Ground-state bootstrap of coupled anharmonic modes

On the whole of ℝ³, with ħ = 1, H = ½(p_x² + p_y² + p_z²) + V and
  V = −0.5(x² + y² + z²) + 0.5(x⁴ + y⁴ + z⁴) + 0.25(y² − z²)² + (x − y)² + 0.5x².
Bound the ground energy E₀ on both sides.

Bounds, including derived ones, are rounded outwards (lower ones down, upper ones up). Widths, growth factors and percentages come from the printed numbers, and keep two significant digits.

Expanded, V = 0.5x⁴ + 0.75y⁴ − 0.5y²z² + 0.75z⁴ + x² − 2xy + 0.5y² − 0.5z². The ground state is invariant under z → −z and (x, y) → (−x, −y). The partial derivatives of V are
  V_x = 2x³ + 2x − 2y
  V_y = 3y³ − yz² − 2x + y
  V_z = −y²z + 3z³ − z
Stationarity, ⟨[H, O]⟩ = 0, gives
  O = xp_x: ⟨p_x²⟩ = 2⟨x⁴⟩ + 2⟨x²⟩ − 2⟨xy⟩
  O = yp_y: ⟨p_y²⟩ = 3⟨y⁴⟩ − ⟨y²z²⟩ − 2⟨xy⟩ + ⟨y²⟩
  O = zp_z: ⟨p_z²⟩ = −⟨y²z²⟩ + 3⟨z⁴⟩ − ⟨z²⟩
  O = xp_y − yp_x: −2⟨x³y⟩ + 3⟨xy³⟩ − ⟨xyz²⟩ − 2⟨x²⟩ − ⟨xy⟩ + 2⟨y²⟩ = 0
So E₀ = ⟨ε⟩, with ε = 1.5x⁴ + 2.25y⁴ − 1.5y²z² + 2.25z⁴ + 2x² − 4xy + y² − z².

Every state has ⟨O†O⟩ ≥ 0, and the ground state also has ⟨O†[H, O]⟩ ≥ 0, as O cannot lower its energy. For O = ∂_x + W, with a polynomial W, these are ⟨P⟩ ≥ 0 and ⟨N⟩ ≥ 0, where
  P = xV_x + W² − W_x, N = ½V_xx − 2WV_x + 0.5|∇W|², and likewise in the other variables.

From below:
  O = ∂_x + 1.5x − 0.7y: P₁ = 2x⁴ + 4.25x² − 4.1xy + 0.49y² − 1.5
  O = ∂_y − 0.7x + 1.2y: P₂ = 3y⁴ − y²z² + 0.49x² − 3.68xy + 2.44y² − 1.2
  O = ∂_z + 0.7z: P₃ = −y²z² + 3z⁴ − 0.51z² − 0.7
  ε − 0.5P₁ − 0.5P₂ − 0.5P₃ = 0.5x⁴ + 0.75y⁴ − 0.5y²z² + 0.75z⁴ − 0.37x² − 0.11xy − 0.465y² − 0.745z² + 1.7
This equals 1.18 + vᵀGv, where the positive pivots of G's Gaussian elimination show that it is a sum of squares:
  v = (z², y², xy, x², 1), G = [0.75, −0.25, 0, 0, −0.3725; −0.25, 0.75, 0, −0.06, −0.2325; 0, 0, 0.12, 0, −0.055; 0, −0.06, 0, 0.5, −0.185; −0.3725, −0.2325, −0.055, −0.185, 0.52], pivots ≈ 0.75, 0.67, 0.12, 0.49, 0.024
Hence E₀ ≥ 1.18.

From above:
  O = ∂_x + 2.5x − 0.1y: N₄ = −10x⁴ + 0.4x³y − 7x² + 10.4xy − 0.4y² + 4.13
  O = ∂_y − 0.1x + 2.9y: N₅ = 0.6xy³ − 0.2xyz² − 17.4y⁴ + 5.8y²z² − 0.4x² + 11.8xy − 1.3y² − 0.5z² + 4.71
  O = ∂_z + 2.8z: N₆ = 5.6y²z² − 16.8z⁴ − 0.5y² + 10.1z² + 3.42
  −ε − 0.2N₄ − 0.16N₅ − 0.16N₆ = 0.5x⁴ − 0.08x³y − 0.096xy³ + 0.032xyz² + 0.534y⁴ − 0.324y²z² + 0.438z⁴ − 0.536x² + 0.032xy − 0.632y² − 0.536z² − 2.1268
This equals −2.9 + vᵀGv:
  v = (z², y², xy, x², 1), G = [0.438, −0.162, 0.016, 0, −0.268; −0.162, 0.534, −0.048, −0.03, −0.316; 0.016, −0.048, 0.06, −0.04, 0.016; 0, −0.03, −0.04, 0.5, −0.268; −0.268, −0.316, 0.016, −0.268, 0.7732], pivots ≈ 0.44, 0.47, 0.056, 0.47, 0.047
Hence E₀ ≤ 2.9.

Give weight 1 to x, y and z and weight 2 to each momentum. Both conditions, for all O up to a total weight, and stationarity, for products of two such O, form a semidefinite program in the moments. Its least and greatest ⟨H⟩ bound E₀, and its duals are checked exactly. The width between the bounds is relative to the zero-point energy, E₀ − min V ≈ 2.07.

constraints | free moments | lower | upper | width | seconds
⟨V⟩ with position moments only | 13 | −0.1961 | none | — | 0.03
weight 2, without ⟨O†[H, O]⟩ ≥ 0 | 12 | 1.23 | none | — | 0.03
weight 2 (13 operators) | 12 | 1.23 | 2.80 | 0.76 | 0.05
weight 3 (32 operators) | 32 | 1.8695 | 1.977 | 0.052 | 0.1
weight 4 (71 operators) | 65 | 1.878523 | 1.8813 | 0.0013 | 0.9
weight 5 (140 operators) | 129 | 1.87861969 | 1.8786293 | 4.6×10⁻⁶ | 7
weight 6 (259 operators) | 225 | 1.87862055 | 1.87862064 | 4.3×10⁻⁸ | 80

Trial states give E₀ ≤ 1.976 (Hartree product) and E₀ ≤ 1.87862057 (24 oscillator states a variable). The bootstrap's upper bound passes the first at weight 4.

With constraints left out at weight 4, each bound's distance from the opposite end of the best interval, [1.87862055, 1.87862057], grows by the factor in brackets:

restriction | lower | upper
no O above weight 2 mixes variables | 1.8749 (×38) | 1.902 (×8.7)
no O above weight 2 mixes three variables | 1.87851 (×1.1) | 1.8814 (×1.0)
⟨O†O⟩ only without momenta | 1.56 (×3300) | 2.07 (×71)
no O of weight 4 acts on x | 1.87770 (×9.4) | 1.893 (×5.4)
no O of weight 4 acts on z | 1.8727 (×61) | 1.942 (×24)

The same constraints bound other means. The further columns are uncertified.

mean of | certified at weight 4 | a loose optimum at weight 2, without ⟨O†[H, O]⟩ ≥ 0 | Hartree product state
x² | [0.30574, 0.30622] | 0.45 | 0.27
y² | [0.3309, 0.3324] | 0.57 | 0.29
z² | [0.3926, 0.3973] | 0.70 | 0.39
xy | [0.10367, 0.10447] | 0.27 | 0 within 10⁻⁴
y²z² | [0.1368, 0.1398] | 0.40 | 0.11
x²z² | [0.1207, 0.1229] | 0.31 | 0.10
x⁴ | [0.25967, 0.26026] | 0.20 | 0.20
p_x² | [0.92359, 0.92391] | 0.77 | 0.94

The covariance of x and y is in [0.10367, 0.10447], so they are correlated. A Gaussian with variances 0.26, 0.28 and 0.36 gives E₀ ≤ 2.014, above the best upper bound by 6.5% of the zero-point energy. The harmonic approximation min V + ½Σω, with min V ≈ −0.196 and ω ≈ 1.16, 1.68, 2.39, gives 2.419, which is provably too high.